Boundary terms in a cluster bound for the Hubbard model on a two-dimensional net with triangles, four-rings and four sites per cell at n = 1/2

Spin-½ electrons move on an infinite two-dimensional lattice with sites A, B, C and D in each cell. Each cell's bonds, with the far end's cell offset in brackets, are of four types:
  α: A–B
  β: A–C, A–D, B–C, B–D
  γ: A–A(1,0), B–B(1,0)
  δ: A–B(1,1)
Coordination numbers are 6 for A and B, and 2 for C and D.

  H = −Σ_bonds t T_ij + Σ_sites U d_i,

with T_ij = Σ_σ (c†_iσ c_jσ + h.c.), n_i = n_i↑ + n_i↓ and d_i = n_i↑ n_i↓. Here t = 1 and U = 10. There are n = 1/2 electrons per site, or 2 per cell, and e is the ground-state energy per site.

Take the cluster A00 B00 C00 D00 A10 B11, with sites numbered 1 to 6 in that order. Sites are named by position, so B10 is site B of cell (1,0). Which equalities between the means of equivalent operators raise its lower bound on e most, starting from equal weights?

Bounds are rounded outwards (lower ones down, upper ones up). Gaps and percentages come from the printed numbers.

Averaging a ground state over the lattice's symmetries keeps its energy and gives equivalent terms equal means. The equivalent sites are A ~ B and C ~ D. So if a cluster operator h has the same total coefficient, for each type of term, as one cell of H − μ Σ n_i, then 4e − 2μ = ⟨h⟩, which is at least the lowest level λ of h over all sectors of particle number and Sᶻ. Each bound has its own best μ, and a cluster's means refer to a mixture of the lowest states of h with the right density. The cluster has the bonds α 12, β 13 14 23 24, γ 15, δ 16. Equal weights give
  h = −(T_12 + T_13 + T_14 + T_16 + T_23 + T_24) − 2 T_15 + 5(d_1 + d_2 + d_5 + d_6) + 10(d_3 + d_4) − μ[0.5(n_1 + n_2 + n_5 + n_6) + (n_3 + n_4)],
and e ≥ −1.4728 at μ ≈ −0.06. The largest sector has 400 states. Some of the means that should agree are (uncertified)
  d_1 0.084, d_2 0.032, d_5 0.024, d_6 0.004;
  T_13 0.650, T_23 0.883;
  n_1 0.725, n_2 0.588, n_5 0.612, n_6 0.440.

Upper bounds come from trial states. Uncorrelated sites, filled at random so as to minimize just the on-site terms, have energy 0. A Hartree–Fock state (local spins up to 0.24, hardly any net spin) gives e ≤ −0.8726. Separate strips holding 15/16 of the bonds, in matrix-product states of bond dimension 120, give e ≤ −1.0758. A gap is the distance from a lower bound to −1.0758, relative to the energy 1.0758 gained over the uncorrelated sites.

If operators F and G are equivalent in the lattice, a multiple of F − G may be added to h, and the best one forces ⟨F⟩ = ⟨G⟩. Below, operators are averaged over the permutations generated by (3 4). We write X_ij = Σ_σ (c†_iσ c_jσ + h.c.) n_i,−σ and R_kij = c†_k↑ c†_k↓ (c_i↓ c_j↑ + c_j↓ c_i↑) + h.c. For the five types of operator whose means disagree most, among simple ones on up to three orbitals, imposing just the most violated relation gives
  n_1 − n_6, with mean 0.285: e ≥ −1.4621;
  n_1 T_23 − n_2 T_13, with mean 0.282: e ≥ −1.4381;
  T_23 − T_13, with mean 0.233: e ≥ −1.4499;
  X_16 − X_61, with mean 0.184: e ≥ −1.4449;
  X_15 − X_51, with mean 0.156: e ≥ −1.4584.
Each step below makes such trials and keeps the best, reoptimizing all coefficients. An arrow is a translation, and ~ another symmetry.
step | F | G | their sites | ⟨F⟩, ⟨G⟩ before | both after | lower bound | its rise as a share of the starting gap
1 | n_1 T_23 | n_2 T_13 | A00 B00 C00 ~ B00 A00 C00 | 0.552, 0.270 | 0.449 | −1.4381 | 8.7%
2 | X_16 | X_61 | A00 B11 ~ B11 A00 | 0.205, 0.060 | 0.140 | −1.4180 | 5.1%
3 | n_3 T_24 | n_3 T_14 | C00 B00 D00 ~ C00 A00 D00 | 0.241, 0.167 | 0.192 | −1.4088 | 2.3%
4 | X_15 | X_51 | A00 A10 ~ A10 A00 | 0.278, 0.165 | 0.243 | −1.3997 | 2.3%
5 | d_1 | d_6 | A00 ~ B11 | 0.049, 0.014 | 0.034 | −1.3761 | 5.9%
6 | T_23 | T_13 | B00 C00 ~ A00 C00 | 0.809, 0.721 | 0.766 | −1.3691 | 1.8%
7 | d_1 | d_2 | A00 ~ B00 | 0.038, 0.019 | 0.032 | −1.3602 | 2.2%
8 | R_234 | R_134 | B00 C00 D00 ~ A00 C00 D00 | 0.152, 0.125 | 0.132 | −1.3570 | 0.8%
9 | X_65 | X_56 | B11 A10 ~ A10 B11 | 0.232, 0.154 | 0.154 | −1.3557 | 0.3%
10 | R_314 | R_324 | C00 A00 D00 ~ C00 B00 D00 | 0.065, 0.058 | 0.062 | −1.3550 | 0.2%
11 | d_2 | d_5 | B00 ~ A10 | 0.032, 0.026 | 0.031 | −1.3521 | 0.7%
12 | n_6 | n_5 | B11 ~ A10 | 0.678, 0.551 | 0.591 | −1.3507 | 0.4%
13 | n_2 | n_6 | B00 → B11 | 0.613, 0.591 | 0.603 | −1.3504 | 0.1%
14 | R_213 | R_123 | B00 A00 C00 ~ A00 B00 C00 | 0.095, 0.089 | 0.091 | −1.3503 | 0.03%
15 | X_52 | X_25 | A10 B00 ~ B00 A10 | 0.036, 0.023 | 0.030 | −1.3501 | 0.1%

At step 5 the largest mismatch, 0.042 between n_2 and n_6, would have gained 0.0002, against 0.0236 for the one kept. Steps 1, 2, 3, 4, 8, 9, 10, 14 and 15 bring in operators that h did not contain. Rounded to three decimals, the final certificate, at μ = 0.246, adds to h
  0.102(n_1 T_23 − n_2 T_13) − 0.241(X_16 − X_61) − 0.078(n_3 T_24 − n_3 T_14) − 0.619(X_15 − X_51) + 5.014(d_1 − d_6) + 1.177(T_23 − T_13) + 7.914(d_1 − d_2) + 0.671(R_234 − R_134) + 0.074(X_65 − X_56) + 0.634(R_314 − R_324) + 3.293(d_2 − d_5) + 0.201(n_6 − n_5) + 0.159(n_2 − n_6) + 0.247(R_213 − R_123) + 0.101(X_52 − X_25).
With 0, 1, 2, … electrons the lowest levels are about 0.00, −3.64, −5.78, −5.892, −5.893, −5.893, −5.75, −5.00, −3.89, −0.91, 8.20, 19.32, 38.03. The proved minimum gives e ≥ [−5.8928 + 0.246 × 2]/4 = −1.3502. A separate certificate, not shown, has less rounded coefficients, and its own minimum over all particle numbers gives −1.3501.

Optimizing the weights of H's terms imposes 7 relations and gives −1.3579. Whole families, with S_i the spin at i, P_ij = c†_i↑ c†_i↓ c_j↓ c_j↑ + h.c., Y_ij = Σ_σ (c†_iσ c_jσ + h.c.)(n_i,−σ − n_j,−σ)² and S_ij = ½ c†_i σ c_j + h.c. (σ being the Pauli matrices), add to that:
family | more relations | lower bound | share of that gap closed
+ X_ij | 7 | −1.3510 | 2.4%
+ n_i d_j | 7 | −1.3531 | 1.7%
+ R_kij | 3 | −1.3540 | 1.4%
+ d_k T_ij | 3 | −1.3560 | 0.7%
+ S_k·S_ij | 3 | −1.3566 | 0.5%
+ n_i n_j | 1 | −1.3566 | 0.5%
+ Y_ij | 1 | −1.3571 | 0.3%
+ n_k n_i n_j | 1 | −1.3572 | 0.2%
+ n_k S_i·S_j | 3 | −1.3572 | 0.2%
+ P_ij | 1 | −1.3574 | 0.2%
+ S_i·S_j | 1 | −1.3574 | 0.2%
+ d_k S_i·S_j | 3 | −1.3575 | 0.1%
+ the families on up to two orbitals together | 19 | −1.3506 | 2.6%
+ the families on up to three orbitals together | 38 | −1.3498 | 2.9%
The first eight families' largest mismatches at the optimized weights are X_65 0.228 against X_56 0.163; n_6 d_5 0.009 against n_5 d_6 0.001; R_234 0.150 against R_134 0.121; d_1 T_23 0.010 against d_2 T_13 0.006; S_2·S_34 −0.162 against S_1·S_34 −0.178; n_1 n_3 0.171 against n_2 n_3 0.160; Y_13 0.232 against Y_23 0.218; n_1 n_3 n_4 0.022 against n_2 n_3 n_4 0.012.
The families n_k T_ij and d_i d_j, with four relations in all, gain next to nothing alone and have no row. The last row took 2 s from a warm start, and the 15 chosen relations reach 99.8% of its gain over their starting point.

The gap 0.2740 of the best bound splits among the terms of H by the difference of their uncertified means:
term | coefficient per site | mean in the bound | in the best trial state | part of the gap
d_i on A and B | 5 | 0.0314 | 0.0170 | −0.072
d_i on C and D | 5 | 0.0044 | 0.0054 | 0.005
T_ij on α bonds | −0.25 | 0.6004 | 0.8817 | −0.070
T_ij on β bonds | −1 | 0.7738 | 0.8184 | −0.045
T_ij on γ bonds | −0.5 | 0.9189 | 0.2148 | 0.352
T_ij on δ bonds | −0.25 | 0.5817 | 0.1659 | 0.104

Result: −1.3498 ≤ e ≤ −1.0758, a gap of 25%. The lower bound comes from adding the families on up to three orbitals together, by a separate certificate that is not shown. The best mean-field energy found, −0.8726, is too high by 0.2032 to 0.4772.